# Selected configuration interaction with a rigorous bound on everything left out: 6 electrons in 5 orbitals of the molecule CCC(N)O

The molecule C₃H₉NO (SMILES CCC(N)O, with its heavy atoms numbered from the left). Bond lengths in Å: C2–C3 1.53; C2–H10 1.09. We keep 6 electrons in 5 localized RHF/6-31G orbitals, and freeze the other 36. Filled in the mean field: 1 = σ(C2–C3), 2 = σ(C2–H10), 3 = p(O). Empty: 4 = σ*(C2–C3), 5 = σ*(C2–H10). The exchange integrals (pq|pq) listed below are rounded up, to keep the repulsion positive.

H = Σ h_pq E_pq + ½ Σ (pq|rs) (E_pq E_rs − δ_qr E_ps), where E_pq = a†_p↑ a_q↑ + a†_p↓ a_q↓. It is defined by these rounded integrals, in units of 5 millihartree, with h_pq = h_qp and (pq|rs) = (qp|rs) = (rs|pq). Any others are zero.
h11 = −556, h22 = −506, h33 = −444, h44 = −371, h55 = −335, h12 = −33, h13 = −7, h14 = −14, h15 = −11, h23 = 1, h24 = −15, h25 = −38, h34 = 2, h45 = −8
(11|11) = 139, (11|22) = 81, (11|33) = 56, (11|44) = 126, (11|55) = 83, (22|22) = 135, (22|33) = 40, (22|44) = 82, (22|55) = 126, (33|33) = 151, (33|44) = 57, (33|55) = 40, (44|44) = 124, (44|55) = 85, (55|55) = 127
(12|12) = 4, (13|13) = 1, (14|14) = 31, (15|15) = 4, (24|24) = 4, (25|25) = 32, (34|34) = 2, (45|45) = 5
(11|12) = 4, (11|13) = −2, (11|14) = −2, (11|15) = 1, (11|24) = 6, (11|25) = 19, (11|34) = −4, (11|45) = 2, (22|12) = 5, (22|13) = −2, (22|14) = 18, (22|15) = 5, (22|24) = 1, (22|25) = −1, (22|34) = −2, (22|45) = 2, (33|12) = 1, (33|13) = 2, (33|14) = −8, (33|24) = 2, (33|25) = 3, (33|34) = 8, (33|45) = 1, (44|12) = 2, (44|13) = −1, (44|14) = −1, (44|24) = 4, (44|25) = 20, (44|34) = −4, (55|12) = 3, (55|13) = −2, (55|14) = 20, (55|15) = 4, (55|25) = −1, (55|34) = −3, (55|45) = 1
(12|14) = 2, (12|15) = 3, (12|24) = 3, (12|25) = 2, (12|45) = 3, (13|14) = −2, (13|25) = −1, (14|15) = 1, (14|24) = −1, (14|25) = 8, (14|34) = −1, (14|45) = −1, (15|24) = 3, (15|25) = −1, (15|45) = 4, (24|25) = 1, (24|45) = 4, (25|34) = −1, (25|45) = −2

Proved bounds are rounded outwards, and the gaps between them come from the printed numbers. Means, estimates and other approximate numbers below are rounded one at a time, so a list of them can miss its exact total in the last digit, and one that shows as zero may just be small.

Let E be the lowest energy of 6 electrons with total spin 0. Diagonalizing H among a few configurations gives an upper bound, and second-order perturbation theory estimates what the others add. The aim is to turn that estimate into a lower bound, without using any matrix element between two of the others. Write n1 = E_11, T12 = E_12 + E_21 and so on.

## A cheap bound that depends only on the occupations

Let δn = n − (2, 2, 2, 0, 0), and let X_pq be δn_p for p = q and T_pq for p < q. Let W = ½ Σ (pq|rs) X_pq X_rs, summed over p ≤ q and r ≤ s. Then H − W is a one-electron operator, which is h plus the mean field's Hartree potential, less its Hartree energy and the self-interaction ½ Σ (pr|rq) E_pq:
H − W = −1962 − 93.5 δn1 − 81.5 δn2 − 27 δn3 + 76 δn4 + 79 δn5 − 16.5 T12 − 10.5 T13 − 2 T15 + T23 + 0.5 T24 + 1.5 T25 + 5 T34 + 0.5 T45
Completing the square on each T in W leaves a screened repulsion between the δn alone. Rounded, with its diagonal lowered until an exact Cholesky factorization shows that W − W′ is a sum of squares, it is
W′ = 48.5 δn1² + 54 δn2² + 55 δn3² + 43.5 δn4² + 49.5 δn5² + 76 δn1 δn2 + 69 δn1 δn3 + 90 δn1 δn4 + 78 δn1 δn5 + 57 δn2 δn3 + 79 δn2 δn4 + 100 δn2 δn5 + 69 δn3 δn4 + 61 δn3 δn5 + 80 δn4 δn5
Squaring a_p ± a_q and its adjoint shows that ±T_pq is at most n_p + n_q, at most 4 − n_p − n_q, and so at most 2. Bound each T in H − W by the first of these if the mean field puts fewer than two electrons in p and q, by the second if it puts more, and otherwise by 2. Then H ≥ M, where
M = −1980 − 66.5 δn1 − 64 δn2 − 15.5 δn3 + 75.5 δn4 + 78.5 δn5 + W′

From here on, write the occupations in a row, and measure energies from that of the mean-field determinant 22200, which is −1889. M is −91 there, so it is a poor bound by itself. But it is positive for most occupations, and only one of the 45 ways to occupy the orbitals with this spin has M ≤ 0:
22200: −91

## Completing the square on the coupling

Let P project on some chosen occupations, with all their spin couplings, and Q on the rest. Take an energy L below the M of all the rest, and let D = Q (M − L) Q and C = Q H P. Then
H − L = (D + C)† D⁻¹ (D + C) + Q (H − M) Q + [P (H − L) P − C† D⁻¹ C].
The first two terms are nonnegative, so E ≥ L whenever the small matrix in brackets is. That matrix is second-order perturbation theory, with M in its denominators in place of the true energies. In each round below, the matrix in brackets was checked to be positive in exact arithmetic, and the upper bound, which is the lowest eigenvalue of PHP rounded up, was checked too. We stop if the two bounds differ by less than 1 millihartree plus 12% of the upper bound's size. Start with P as the occupations just listed.

## Round 1

P has one state. The upper bound is 0.00, and the highest L that works is −10.62. The lowest eigenvector x of the matrix in brackets has its main weights of about 1.00 on 22200.
For the main occupations outside P, the table shows the length v of the part of Hx that has them, the mean energy H̄ of that part, and how much it lowers the energy of x in perturbation theory and in the bound. The table has up to ten of them, those for which its last column is largest.

| occupations | v | H̄ | M | v²/(H̄ − L) | v²/(M − L) |
| --- | --- | --- | --- | --- | --- |
| 22020 | 2.00 | 499.0 | 209 | 0.01 | 0.02 |
| 21201 | 2.83 | 198.0 | 55 | 0.04 | 0.12 |
| 21111 | 2.00 | 371.5 | 172.5 | 0.01 | 0.02 |
| 20220 | 4.00 | 449.0 | 262 | 0.03 | 0.06 |
| 20202 | 32.00 | 342.0 | 208 | 2.90 | 4.68 |
| 12210 | 1.41 | 206.0 | 53 | 0.01 | 0.03 |
| 12201 | 2.83 | 200.0 | 74 | 0.04 | 0.09 |
| 11211 | 14.00 | 390.1 | 198 | 0.49 | 0.94 |
| 02220 | 31.00 | 361.0 | 201 | 2.59 | 4.54 |
| 02202 | 4.00 | 492.0 | 279 | 0.03 | 0.06 |

Summed over everything outside P, with unrounded values, the energy of x is lowered by about 6.18 in perturbation theory and by 10.61 in the bound.
In the table, the difference is largest for 20202, 11211 and 02220, so move those into P.

## Round 2

P has five states. The upper bound is −5.96, and the highest L that works is −6.53. The lowest eigenvector x of the matrix in brackets has its main weights of about 0.98 on 22200.

Summed over everything outside P, with unrounded values, the energy of x is lowered by about 0.28 in perturbation theory and by 0.56 in the bound.
The two bounds are now close, so stop here.

## Result

So −1895.53 ≤ E ≤ −1894.96 is proved for this Hamiltonian. The window is 0.57 wide (about 2.8 millihartree), against the 5.96 by which the upper bound lies below the mean-field determinant. Diagonalizing in floating point gives E ≈ −1895.26, which isn't part of the proof.

# The same method for one N=N bond and one lone pair of cis-diazene with its N2–N3–H4 angle at 95°

cis-diazene (H₂N₂, SMILES [H]/N=N\[H], with its heavy atoms numbered from the left), with its N2–N3–H4 angle set to 95°. Bond lengths in Å: N2–N3 1.20. We keep 6 electrons in 5 localized RHF/cc-pVDZ orbitals, and freeze the other 10. Filled in the mean field: 1 = σ(N2–N3), 2 = sp(N3), 3 = π(N2–N3). Empty: 4 = π*(N2–N3), 5 = σ*(N2–N3). The exchange integrals (pq|pq) listed below are rounded up, to keep the repulsion positive.

H = Σ h_pq E_pq + ½ Σ (pq|rs) (E_pq E_rs − δ_qr E_ps), where E_pq = a†_p↑ a_q↑ + a†_p↓ a_q↓. It is defined by these rounded integrals, in units of 10 millihartree, with h_pq = h_qp and (pq|rs) = (qp|rs) = (rs|pq). Any others are zero.
h11 = −426, h22 = −334, h33 = −313, h44 = −287, h55 = −270, h12 = −17, h15 = 23, h25 = 11, h34 = 27
(11|11) = 90, (11|22) = 52, (11|33) = 61, (11|44) = 61, (11|55) = 79, (22|22) = 78, (22|33) = 47, (22|44) = 51, (22|55) = 54, (33|33) = 54, (33|44) = 55, (33|55) = 58, (44|44) = 59, (44|55) = 61, (55|55) = 76
(12|12) = 3, (13|13) = 8, (14|14) = 3, (15|15) = 19, (23|23) = 4, (24|24) = 6, (25|25) = 5, (34|34) = 17, (35|35) = 4, (45|45) = 5
(11|25) = −6, (22|12) = 3, (22|15) = −12, (22|25) = 3, (22|34) = −16, (33|25) = −3, (44|25) = −2, (55|25) = −4
(12|15) = −3, (12|25) = −2, (12|34) = −2, (13|23) = 2, (13|24) = −3, (13|45) = 5, (14|23) = −1, (14|24) = 1, (14|35) = 3, (15|25) = −2, (15|34) = 13, (23|24) = −4, (23|35) = −1, (23|45) = 1, (24|35) = 1, (24|45) = −2, (25|34) = −2

Let E be the lowest energy of 6 electrons with total spin 0.

## A cheap bound that depends only on the occupations

Let δn = n − (2, 2, 2, 0, 0), and let X_pq be δn_p for p = q and T_pq for p < q. Let W = ½ Σ (pq|rs) X_pq X_rs, summed over p ≤ q and r ≤ s. Then H − W is a one-electron operator, which is h plus the mean field's Hartree potential, less its Hartree energy and the self-interaction ½ Σ (pr|rq) E_pq:
H − W = −1368 − 81.5 δn1 − 28 δn2 − 32.5 δn3 + 2 δn4 + 57.5 δn5 − 13 T12 + 2.5 T25 − 3 T34
Completing the square on each T in W leaves a screened repulsion between the δn alone. Rounded, with its diagonal lowered until an exact Cholesky factorization shows that W − W′ is a sum of squares, it is
W′ = 37 δn1² + 29.5 δn2² + 24.5 δn3² + 27.5 δn4² + 34 δn5² + 57 δn1 δn2 + 54 δn1 δn3 + 56 δn1 δn4 + 70 δn1 δn5 + 50 δn2 δn3 + 53 δn2 δn4 + 57 δn2 δn5 + 53 δn3 δn4 + 53 δn3 δn5 + 58 δn4 δn5
Squaring a_p ± a_q and its adjoint shows that ±T_pq is at most n_p + n_q, at most 4 − n_p − n_q, and so at most 2. Bound each T in H − W by the first of these if the mean field puts fewer than two electrons in p and q, by the second if it puts more, and otherwise by 2. Then H ≥ M, where
M = −1379 − 68.5 δn1 − 15 δn2 − 32.5 δn3 + 2 δn4 + 57.5 δn5 + W′

From here on, write the occupations in a row, and measure energies from that of the mean-field determinant 22200, which is −1314. M is −65 there, so it is a poor bound by itself. But it is positive for most occupations, and only six of the 45 ways to occupy the orbitals with this spin have M ≤ 0:
22200: −65, 22110: −31.5, 22020: 0, 21210: −44, 21120: −11.5, 20220: −15

## Completing the square on the coupling

In each round below, the matrix in brackets was checked to be positive in exact arithmetic, and the upper bound, which is the lowest eigenvalue of PHP rounded up, was checked too. Start with P as the occupations just listed.

## Round 1

P has six states. The upper bound is −3.74, and the highest L that works is −10.01. The lowest eigenvector x of the matrix in brackets has its main weights of about 0.98 on 22200 and 0.02 on 22020.

| occupations | v | H̄ | M | v²/(H̄ − L) | v²/(M − L) |
| --- | --- | --- | --- | --- | --- |
| 22002 | 3.22 | 184.0 | 137 | 0.05 | 0.07 |
| 21111 | 4.47 | 155.6 | 49.5 | 0.12 | 0.34 |
| 20202 | 4.71 | 246.0 | 106 | 0.09 | 0.19 |
| 12201 | 2.15 | 164.0 | 62 | 0.03 | 0.06 |
| 12111 | 20.71 | 217.1 | 98.5 | 1.89 | 3.95 |
| 11202 | 2.79 | 243.0 | 139 | 0.03 | 0.05 |
| 10221 | 1.46 | 277.0 | 116 | 0.01 | 0.02 |
| 02220 | 1.66 | 195.0 | 110 | 0.01 | 0.02 |
| 02202 | 18.76 | 298.0 | 191 | 1.14 | 1.75 |
| 02022 | 2.78 | 377.0 | 268 | 0.02 | 0.03 |

Summed over everything outside P, with unrounded values, the energy of x is lowered by about 3.40 in perturbation theory and by 6.51 in the bound.
In the table, the difference is largest for 12111 and 02202, so move those into P.

## Round 2

P has nine states. The upper bound is −6.49, and the highest L that works is −7.59. The lowest eigenvector x of the matrix in brackets has its main weights of about 0.96 on 22200 and 0.03 on 22020.

| occupations | v | H̄ | M | v²/(H̄ − L) | v²/(M − L) |
| --- | --- | --- | --- | --- | --- |
| 22002 | 3.41 | 184.0 | 137 | 0.06 | 0.08 |
| 21201 | 0.53 | 105.0 | 14 | 0.00 | 0.01 |
| 21111 | 5.03 | 158.5 | 49.5 | 0.15 | 0.44 |
| 21021 | 0.77 | 183.0 | 83 | 0.00 | 0.01 |
| 20202 | 4.49 | 246.0 | 106 | 0.08 | 0.18 |
| 12201 | 2.20 | 164.0 | 62 | 0.03 | 0.07 |
| 11202 | 3.56 | 243.0 | 139 | 0.05 | 0.09 |
| 10221 | 1.94 | 277.0 | 116 | 0.01 | 0.03 |
| 02220 | 1.96 | 195.0 | 110 | 0.02 | 0.03 |
| 02022 | 6.40 | 377.0 | 268 | 0.11 | 0.15 |

Summed over everything outside P, with unrounded values, the energy of x is lowered by about 0.53 in perturbation theory and by 1.11 in the bound.
In the table, the difference is largest for 21111 and 20202, so move those into P.

## Round 3

P has twelve states. The upper bound is −6.72, and the highest L that works is −7.20. The lowest eigenvector x of the matrix in brackets has its main weights of about 0.95 on 22200 and 0.03 on 22020.

Summed over everything outside P, with unrounded values, the energy of x is lowered by about 0.30 in perturbation theory and by 0.49 in the bound.
The two bounds are now close, so stop here.

## Result

So −1321.20 ≤ E ≤ −1320.72 is proved for this Hamiltonian. The window is 0.48 wide (about 4.8 millihartree), against the 6.72 by which the upper bound lies below the mean-field determinant. Diagonalizing in floating point gives E ≈ −1321.02, which isn't part of the proof.

# The same method for two S–H σ bonds and one lone pair of hydrogen sulfide with its S–H2 and S–H3 bonds stretched to 1.55 Å

Hydrogen sulfide (H₂S, SMILES S), with its S–H2 and S–H3 bonds stretched from 1.33 to 1.55 Å. We keep 6 electrons in 5 localized RHF/cc-pVDZ orbitals, and freeze the other 12. Filled in the mean field: 1 = p(S), 2 = σ(S–H2), 3 = σ(S–H3). Empty: 4 = σ*(S–H2), 5 = σ*(S–H3). The exchange integrals (pq|pq) listed below are rounded up, to keep the repulsion positive.

H = Σ h_pq E_pq + ½ Σ (pq|rs) (E_pq E_rs − δ_qr E_ps), where E_pq = a†_p↑ a_q↑ + a†_p↓ a_q↓. It is defined by these rounded integrals, in units of 5 millihartree, with h_pq = h_qp and (pq|rs) = (qp|rs) = (rs|pq). Any others are zero.
h11 = −459, h22 = −510, h33 = −510, h44 = −396, h55 = −396, h23 = −24, h24 = −42, h25 = −11, h34 = −11, h35 = −42, h45 = −3
(11|11) = 93, (11|22) = 75, (11|33) = 75, (11|44) = 73, (11|55) = 73, (22|22) = 113, (22|33) = 66, (22|44) = 101, (22|55) = 65, (33|33) = 113, (33|44) = 65, (33|55) = 101, (44|44) = 101, (44|55) = 63, (55|55) = 101
(12|12) = 5, (13|13) = 5, (14|14) = 4, (15|15) = 4, (23|23) = 3, (24|24) = 28, (25|25) = 3, (34|34) = 3, (35|35) = 28, (45|45) = 3
(11|23) = 2, (11|24) = 15, (11|25) = 1, (11|34) = 1, (11|35) = 15, (22|23) = 3, (22|24) = −8, (22|25) = 2, (22|34) = 4, (22|35) = 12, (22|45) = 2, (33|23) = 3, (33|24) = 12, (33|25) = 4, (33|34) = 2, (33|35) = −8, (33|45) = 2, (44|23) = 1, (44|24) = −11, (44|25) = 1, (44|34) = 3, (44|35) = 12, (44|45) = 1, (55|23) = 1, (55|24) = 12, (55|25) = 3, (55|34) = 1, (55|35) = −11, (55|45) = 1
(12|13) = 1, (12|14) = 3, (12|15) = 1, (13|14) = 1, (13|15) = 3, (14|15) = 1, (23|24) = 1, (23|25) = 2, (23|34) = 2, (23|35) = 1, (23|45) = 2, (24|25) = 1, (24|34) = −1, (24|35) = 5, (24|45) = −1, (25|34) = 2, (25|35) = −1, (25|45) = 2, (34|35) = 1, (34|45) = 2, (35|45) = −1

Let E be the lowest energy of 6 electrons with total spin 0.

## A cheap bound that depends only on the occupations

Let δn = n − (2, 2, 2, 0, 0), and let X_pq be δn_p for p = q and T_pq for p < q. Let W = ½ Σ (pq|rs) X_pq X_rs, summed over p ≤ q and r ≤ s. Then H − W is a one-electron operator, which is h plus the mean field's Hartree potential, less its Hartree energy and the self-interaction ½ Σ (pr|rq) E_pq:
H − W = −1871 − 28.5 δn1 − 78 δn2 − 78 δn3 + 12.5 δn4 + 12.5 δn5 − 10.5 T23 + 2 T24 + 2 T35 + 2.5 T45
Completing the square on each T in W leaves a screened repulsion between the δn alone. Rounded, with its diagonal lowered until an exact Cholesky factorization shows that W − W′ is a sum of squares, it is
W′ = 39 δn1² + 49.5 δn2² + 49.5 δn3² + 43 δn4² + 43 δn5² + 72 δn1 δn2 + 72 δn1 δn3 + 72 δn1 δn4 + 72 δn1 δn5 + 71 δn2 δn3 + 89 δn2 δn4 + 73 δn2 δn5 + 73 δn3 δn4 + 89 δn3 δn5 + 72 δn4 δn5
Squaring a_p ± a_q and its adjoint shows that ±T_pq is at most n_p + n_q, at most 4 − n_p − n_q, and so at most 2. Bound each T in H − W by the first of these if the mean field puts fewer than two electrons in p and q, by the second if it puts more, and otherwise by 2. Then H ≥ M, where
M = −1879 − 28.5 δn1 − 67.5 δn2 − 67.5 δn3 + 10 δn4 + 10 δn5 + W′

From here on, write the occupations in a row, and measure energies from that of the mean-field determinant 22200, which is −1801. M is −78 there, so it is a poor bound by itself. But it is positive for most occupations, and only three of the 45 ways to occupy the orbitals with this spin have M ≤ 0:
22200: −78, 12210: −29.5, 12201: −29.5

## Completing the square on the coupling

In each round below, the matrix in brackets was checked to be positive in exact arithmetic, and the upper bound, which is the lowest eigenvalue of PHP rounded up, was checked too. Start with P as the occupations just listed.

## Round 1

P has three states. The upper bound is 0.00, and the highest L that works is −16.49. The lowest eigenvector x of the matrix in brackets has its main weights of about 1.00 on 22200.

| occupations | v | H̄ | M | v²/(H̄ − L) | v²/(M − L) |
| --- | --- | --- | --- | --- | --- |
| 22110 | 1.41 | 111.0 | 19 | 0.02 | 0.06 |
| 22101 | 1.41 | 125.0 | 3 | 0.01 | 0.10 |
| 22020 | 3.00 | 300.0 | 155 | 0.03 | 0.05 |
| 22002 | 28.00 | 206.0 | 91 | 3.52 | 7.29 |
| 21210 | 1.41 | 125.0 | 3 | 0.01 | 0.10 |
| 21201 | 1.41 | 111.0 | 19 | 0.02 | 0.06 |
| 21111 | 8.72 | 233.2 | 81 | 0.30 | 0.78 |
| 20220 | 28.00 | 206.0 | 91 | 3.52 | 7.29 |
| 02220 | 4.00 | 156.0 | 39 | 0.09 | 0.29 |
| 02202 | 4.00 | 156.0 | 39 | 0.09 | 0.29 |

Summed over everything outside P, with unrounded values, the energy of x is lowered by about 7.70 in perturbation theory and by 16.48 in the bound.
In the table, the difference is largest for 22002 and 20220, so move those into P.

## Round 2

P has five states. The upper bound is −7.34, and the highest L that works is −9.21. The lowest eigenvector x of the matrix in brackets has its main weights of about 0.97 on 22200, 0.02 on 22002 and 0.02 on 20220.

| occupations | v | H̄ | M | v²/(H̄ − L) | v²/(M − L) |
| --- | --- | --- | --- | --- | --- |
| 22110 | 1.02 | 111.0 | 19 | 0.01 | 0.04 |
| 21210 | 0.65 | 125.0 | 3 | 0.00 | 0.03 |
| 21201 | 1.02 | 111.0 | 19 | 0.01 | 0.04 |
| 21120 | 4.15 | 209.0 | 95 | 0.08 | 0.17 |
| 21111 | 7.21 | 213.3 | 81 | 0.23 | 0.58 |
| 21102 | 4.15 | 209.0 | 95 | 0.08 | 0.17 |
| 20022 | 7.29 | 408.0 | 248 | 0.13 | 0.21 |
| 02220 | 3.28 | 156.0 | 39 | 0.07 | 0.22 |
| 02211 | 1.39 | 121.0 | 25 | 0.01 | 0.06 |
| 02202 | 3.28 | 156.0 | 39 | 0.07 | 0.22 |

Summed over everything outside P, with unrounded values, the energy of x is lowered by about 0.74 in perturbation theory and by 1.86 in the bound.
In the table, the difference is largest for 21120, 21111, 21102, 20022, 02220 and 02202, so move those into P.

## Round 3

P has twelve states. The upper bound is −8.02, and the highest L that works is −8.40. The lowest eigenvector x of the matrix in brackets has its main weights of about 0.96 on 22200, 0.02 on 22002 and 0.02 on 20220.

Summed over everything outside P, with unrounded values, the energy of x is lowered by about 0.13 in perturbation theory and by 0.42 in the bound.
The two bounds are now close, so stop here.

## Result

So −1809.40 ≤ E ≤ −1809.02 is proved for this Hamiltonian. The window is 0.38 wide (about 1.9 millihartree), against the 8.02 by which the upper bound lies below the mean-field determinant. Diagonalizing in floating point gives E ≈ −1809.13, which isn't part of the proof.